Contact wells on a network of wires

(a) A network has the vertices A, B, C, D, wires of lengths AB = 1, BC = 1, AD = 1 and BD = 2, and one infinite lead at B, one infinite lead at C and two infinite leads at D. A continuous ψ on it has the energy ∫ψ′² − Σgᵢψ(i)², with g = (2, 1/2, 1/2, 1/2) at the vertices. Enclose the lowest energy E₀.
(b) As in (a), with g = (2, 2, 1/2, 1/2).
(c) As in (a), with g = (2, 3, 1/2, 1/2).

Bounds are rounded outwards (lower ones down, upper ones up). Gaps and percentages come from the rounded numbers as printed.

(a) At fixed values v on the wells, the least ∫(ψ′² + κ²ψ²) is κv·Mv. A stretch of length L adds coth κL to M's diagonal at both ends and −1/sinh κL between them, and a half-line adds 1. So E₀ ≥ −κ² exactly when κM − diag g ≥ 0, and as no off-diagonal entry is positive it is enough that κ(Mv)ᵢ ≥ gᵢvᵢ for one positive v. Rational e^κ makes M rational.

κ = ln 5 gives (coth, 1/sinh) = (13/12, 5/12) for L = 1 and (313/312, 25/312) for L = 2. With v = (1, 1, 1, 1),
  (4/3) ln 5 ≥ 2, as (Mv)₁ = 13/6 − 5/12 − 5/12 = 4/3
  (127/39) ln 5 ≥ 1/2, as (Mv)₂ = −5/12 + 1301/312 − 5/12 − 25/312 = 127/39
  (5/3) ln 5 ≥ 1/2, as (Mv)₃ = −5/12 + 25/12 = 5/3
  (140/39) ln 5 ≥ 1/2, as (Mv)₄ = −5/12 − 25/312 + 425/104 = 140/39
so E₀ ≥ −ln²5 > −2.591.

κ = ln(5/2) gives (coth, 1/sinh) = (29/21, 20/21) for L = 1 and (641/609, 200/609) for L = 2. With v = (10, 3, 2, 3),
  (460/21) ln(5/2) ≥ 20, as (Mv)₁ = 580/21 − 20/7 − 20/7 = 460/21
  (412/203) ln(5/2) ≥ 3/2, as (Mv)₂ = −200/21 + 2932/203 − 40/21 − 200/203 = 412/203
  (40/21) ln(5/2) ≥ 1, as (Mv)₃ = −20/7 + 100/21 = 40/21
  (1700/609) ln(5/2) ≥ 3/2, as (Mv)₄ = −200/21 − 200/203 + 2700/203 = 1700/609
so E₀ ≥ −ln²(5/2) > −0.840.

κ = ln(7/3) gives (coth, 1/sinh) = (29/20, 21/20) for L = 1 and (1241/1160, 441/1160) for L = 2. Then v = (3, 1, 0, 1) has Mv = (33/5, 167/116, −21/20, 287/290), and κv·Mv = (99/5 + 167/116 + 287/290) ln(7/3) < 18 + 1/2 + 1/2 = Σgv². So E₀ ≤ −ln²(7/3) < −0.717.

So −0.840 ≤ E₀ ≤ −0.717, a gap of 16% of |E₀|. Numerically (uncertified) E₀ ≈ −0.7878. On the same scale the lower bounds −2.591 and −0.840 miss it by 229% and 6.6%, and the upper by 9.0%.

(b) κ = ln 5 gives (coth, 1/sinh) = (13/12, 5/12) for L = 1 and (313/312, 25/312) for L = 2. With v = (1, 1, 1, 1),
  (4/3) ln 5 ≥ 2, as (Mv)₁ = 13/6 − 5/12 − 5/12 = 4/3
  (127/39) ln 5 ≥ 2, as (Mv)₂ = −5/12 + 1301/312 − 5/12 − 25/312 = 127/39
  (5/3) ln 5 ≥ 1/2, as (Mv)₃ = −5/12 + 25/12 = 5/3
  (140/39) ln 5 ≥ 1/2, as (Mv)₄ = −5/12 − 25/312 + 425/104 = 140/39
so E₀ ≥ −ln²5 > −2.591.

κ = ln(8/3) gives (coth, 1/sinh) = (73/55, 48/55) for L = 1 and (4177/4015, 1152/4015) for L = 2. With v = (23, 10, 5, 6),
  (518/11) ln(8/3) ≥ 46, as (Mv)₁ = 3358/55 − 96/11 − 288/55 = 518/11
  (83476/4015) ln(8/3) ≥ 20, as (Mv)₂ = −1104/55 + 37700/803 − 48/11 − 6912/4015 = 83476/4015
  (32/11) ln(8/3) ≥ 5/2, as (Mv)₃ = −96/11 + 128/11 = 32/11
  (13104/4015) ln(8/3) ≥ 3, as (Mv)₄ = −1104/55 − 2304/803 + 105216/4015 = 13104/4015
so E₀ ≥ −ln²(8/3) > −0.963.

κ = ln(5/2) gives (coth, 1/sinh) = (29/21, 20/21) for L = 1 and (641/609, 200/609) for L = 2. Then v = (3, 1, 1, 1) has Mv = (134/21, 412/609, 10/7, 760/609), and κv·Mv = (134/7 + 412/609 + 10/7 + 760/609) ln(5/2) < 18 + 2 + 1/2 + 1/2 = Σgv². So E₀ ≤ −ln²(5/2) < −0.839.

So −0.963 ≤ E₀ ≤ −0.839, a gap of 13% of |E₀|. Numerically (uncertified) E₀ ≈ −0.9457. On the same scale the lower bounds −2.591 and −0.963 miss it by 174% and 1.8%, and the upper by 11%.

(c) κ = ln 5 gives (coth, 1/sinh) = (13/12, 5/12) for L = 1 and (313/312, 25/312) for L = 2. With v = (1, 1, 1, 1),
  (4/3) ln 5 ≥ 2, as (Mv)₁ = 13/6 − 5/12 − 5/12 = 4/3
  (127/39) ln 5 ≥ 3, as (Mv)₂ = −5/12 + 1301/312 − 5/12 − 25/312 = 127/39
  (5/3) ln 5 ≥ 1/2, as (Mv)₃ = −5/12 + 25/12 = 5/3
  (140/39) ln 5 ≥ 1/2, as (Mv)₄ = −5/12 − 25/312 + 425/104 = 140/39
so E₀ ≥ −ln²5 > −2.591.

κ = ln 3 gives (coth, 1/sinh) = (5/4, 3/4) for L = 1 and (41/40, 9/40) for L = 2. With v = (8, 5, 3, 2),
  (59/4) ln 3 ≥ 16, as (Mv)₁ = 20 − 15/4 − 3/2 = 59/4
  (557/40) ln 3 ≥ 15, as (Mv)₂ = −6 + 181/8 − 9/4 − 9/20 = 557/40
  3 ln 3 ≥ 3/2, as (Mv)₃ = −15/4 + 27/4 = 3
  (57/40) ln 3 ≥ 1, as (Mv)₄ = −6 − 9/8 + 171/20 = 57/40
so E₀ ≥ −ln²3 > −1.207.

κ = ln(11/4) gives (coth, 1/sinh) = (137/105, 88/105) for L = 1 and (14897/14385, 3872/14385) for L = 2. Then v = (3, 2, 1, 1) has Mv = (186/35, 81544/14385, 22/35, 18524/14385), and κv·Mv = (558/35 + 163088/14385 + 22/35 + 18524/14385) ln(11/4) < 18 + 12 + 1/2 + 1/2 = Σgv². So E₀ ≤ −ln²(11/4) < −1.023.

So −1.207 ≤ E₀ ≤ −1.023, a gap of 16% of |E₀|. Numerically (uncertified) E₀ ≈ −1.1300. On the same scale the lower bounds −2.591 and −1.207 miss it by 129% and 6.8%, and the upper by 9.5%.